Order of two Bloch levels at Γ in a face-centred cubic lattice with space group F4₁32

A particle in the infinite continuum has H = −∇² + V, with

V = −C₁ + 3 C₂ − 0.6 C₃
C₁ = cos 3x cos y cos z − sin 3x sin y sin z + cyclic
C₂ = sin 2x sin 2y sin 2z
C₃ = cos 4x cos 2y − cos 4x cos 2z + cyclic

Lengths are in units of a/2π and energies of (2πħ/a)²/2m, for a cube of side a. Reciprocal vectors G = (h, j, l) have integer entries that are all even or all odd, and |G|² = h² + j² + l².

At Bloch vector k = (0, 0, 0), sector A is even under (x, y, z) → (−z, −x, y) and (−z + π/2, −y + π/2, −x + π/2). Sector B is even under (−y, −z, x), and odd under (z + π/2, y + π/2, −x + π/2). Bound their lowest levels, E_A and E_B, and Δ = E_B − E_A. “+ cyclic” adds the two images, under x → y → z → x, of all the terms before it in its sum.

Bounds are rounded outwards (lower ones down, upper ones up), and each term in a sum's upper bound is rounded up. Percentages, and bounds on Δ for this V, come from the printed numbers.

Term by term V ≥ −(1×6 + 3×1 + 0.6×6) = −12.6, and subdividing the cell proves V ≥ v = −3.07.

Sector A has symmetrized waves of kinetic energy 0, 3, 8, …, of which four are needed.

function | kinetic energy t | mean square
f₁ = 1 | 0 | 1
f₂ = cos 3x cos y cos z − sin 3x sin y sin z + cyclic | 11 | 3/4
f₃ = sin 2x sin 2y sin 2z | 12 | 1/8
f₄ = cos 4x cos 2y − cos 4x cos 2z + cyclic | 20 | 3/2

C₁f₁ = f₂
C₂f₁ = f₃
C₃f₁ = f₄
Vf₁ = −f₂ + 3 f₃ − 0.6 f₄

So f₁ has energy θ = 0, and squared couplings (after normalization) w₂ = 1²×(3/4) = 0.75, w₃ = 3²/8 = 1.125 and w₄ = 0.6²×(3/2) = 0.54. Orthogonal to f₁, H ≥ t + v ≥ 3 − 3.07 = −0.07. By the Schur complement, any E below −0.07 with Σ w/(t + v − E) ≤ θ − E is a lower bound. At E = −0.25 the sum is 0.75/8.18 + 1.125/9.18 + 0.54/17.18 ≤ 0.092 + 0.123 + 0.032 = 0.247, and θ − E = 0.25, so E_A ≥ −0.25. Temple's inequality gives nothing from f₁, since −0.07, the bound on the sector's second level, doesn't exceed θ. V averages 0 in f₃, so f₁ + u f₃ has energy (0.75 u + 1.5 u²)/(1 + 0.125 u²), and u = −0.25 gives E_A ≤ −0.09.

Sector B starts at t = 3, 4, 11, …, of which ten are needed.

function | t | mean square
g₁ = cos x cos y cos z − sin x sin y sin z | 3 | 1/4
g₂ = cos 2x + cos 2y + cos 2z | 4 | 3/2
g₃ = cos 3x cos y cos z + sin 3x sin y sin z + cyclic | 11 | 3/4
g₄ = cos 2x cos 2y cos 2z | 12 | 1/8
g₅ = cos 3x cos 3y cos z − sin 3x sin 3y sin z + cyclic | 19 | 3/4
g₆ = cos 4x cos 2y + cos 4x cos 2z + cyclic | 20 | 3/2
g₇ = sin 4x sin 2y sin 2z + cyclic | 24 | 3/8
g₈ = cos 3x cos 3y cos 3z + sin 3x sin 3y sin 3z | 27 | 1/4
g₉ = cos 5x cos 3y cos z + sin 5x sin y sin 3z + cyclic | 35 | 3/4
g₁₀ = sin 5x sin 3y sin z + cos 5x cos y cos 3z + cyclic | 35 | 3/4

C₁g₁ = (1/4) g₂ + (3/4) g₄ + (1/4) g₆ − (1/4) g₇
C₂g₁ = −(1/8) g₁ + (1/8) g₃ − (1/8) g₅ + (1/8) g₈
C₃g₁ = (1/4) g₉ − (1/4) g₁₀
Vg₁ = −0.375 g₁ − 0.25 g₂ + 0.375 g₃ − 0.75 g₄ − 0.375 g₅ − 0.25 g₆ + 0.25 g₇ + 0.375 g₈ − 0.15 g₉ + 0.15 g₁₀

Here θ = 3 − 0.375 = 2.625, and w₂ = 0.25²×6 = 0.375, w₃ = 0.375²×3 = 0.421875, w₄ = 0.75²/2 = 0.28125, w₅ = 0.375²×3 = 0.421875, w₆ = 0.25²×6 = 0.375, w₇ = 0.25²×(3/2) = 0.09375, w₈ = 0.375² = 0.140625, w₉ = 0.15²×3 = 0.0675 and w₁₀ = 0.15²×3 = 0.0675. E must stay below 4 − 3.07 = 0.93. At E = 0.71 the sum is 0.375/0.22 + 0.421875/7.22 + 0.28125/8.22 + 0.421875/15.22 + 0.375/16.22 + 0.09375/20.22 + 0.140625/23.22 + 0.135/31.22 ≤ 1.705 + 0.059 + 0.035 + 0.028 + 0.024 + 0.005 + 0.007 + 0.005 = 1.868, and θ − E = 1.915, so E_B ≥ 0.71. Temple fails, as 0.93 ≤ θ. V averages 0 in g₂, so g₁ + u g₂ has energy (2.625 − 3 u + 24 u²)/(1 + 6 u²), and u = 0.16 gives E_B ≤ 2.40.

So far 0.8 ≤ Δ ≤ 2.65, which already puts A lower. Now let P project on a sector's n functions of least kinetic energy, listed above or not. Ritz's upper bound ignores the rest. Schur's lower bound keeps the couplings to them, but lowers V to −3.07 among them. Aronszajn's lowers W = V + 3.07 ≥ 0 to WP(PWP)⁻¹PW, and also bounds the second level, which Temple's inequality needs.

sector | n | Ritz (upper) | Schur | Aronszajn | Temple | (upper − best lower)/splitting | time
A | 1 | 0.00 | −0.25 | −0.23 | no bound | 9.4% | 4 ms
A | 3 | 0.00 | −0.26 | −0.23 | −0.81 | 9.4% | 3 ms
A | 7 | −0.151 | −0.184 | −0.183 | −0.324 | 1.3% | 4 ms
A | 16 | −0.17859 | −0.17878 | −0.17878 | −0.18120 | 0.0078% | 4 ms
A | 36 | −0.17876764 | −0.17876836 | −0.17876835 | −0.17878478 | 2.9×10⁻⁵% | 6 ms
B | 1 | 2.63 | 0.71 | 0.85 | −110.19 | 73% | 4 ms
B | 3 | 2.38 | 2.23 | 2.24 | 1.28 | 5.7% | 4 ms
B | 7 | 2.276 | 2.265 | 2.265 | 2.129 | 0.45% | 4 ms
B | 16 | 2.26683 | 2.26665 | 2.26666 | 2.26236 | 0.0070% | 4 ms
B | 37 | 2.26667115 | 2.26667021 | 2.26667021 | 2.26662879 | 3.8×10⁻⁵% | 7 ms

Hence 2.44543785 ≤ Δ ≤ 2.44543950, and A is lower. Among all the levels at this k (uncertified), E_A is band 1 and E_B is band 2.

First-order perturbation theory gives Δ = 2.625. Second order gives 0 − 0.75/11 − 1.125/12 − 0.54/20 ≈ −0.189 for A, which is provably too low, by about 0.42% of |Δ|. For B it gives 2.625 − 0.375/1 − 0.421875/8 − 0.28125/9 − 0.421875/16 − 0.375/17 − 0.09375/21 − 0.140625/24 − 0.135/32 ≈ 2.103, which is provably too low, by about 6.7% of |Δ|.

With λV in place of V, the two unrounded second-order sums predict Δ ≈ 3 − 0.375 λ − 0.333 λ².

λ | predicted | certified Δ
−1 | 3.04 | [3.05, 3.06]
0.25 | 2.89 | [2.88, 2.89]
0.5 | 2.73 | [2.75, 2.76]
1 | 2.29 | [2.44, 2.45]
2 | 0.918 | [1.85, 1.86]
4 | −3.83 | [0.998, 0.999]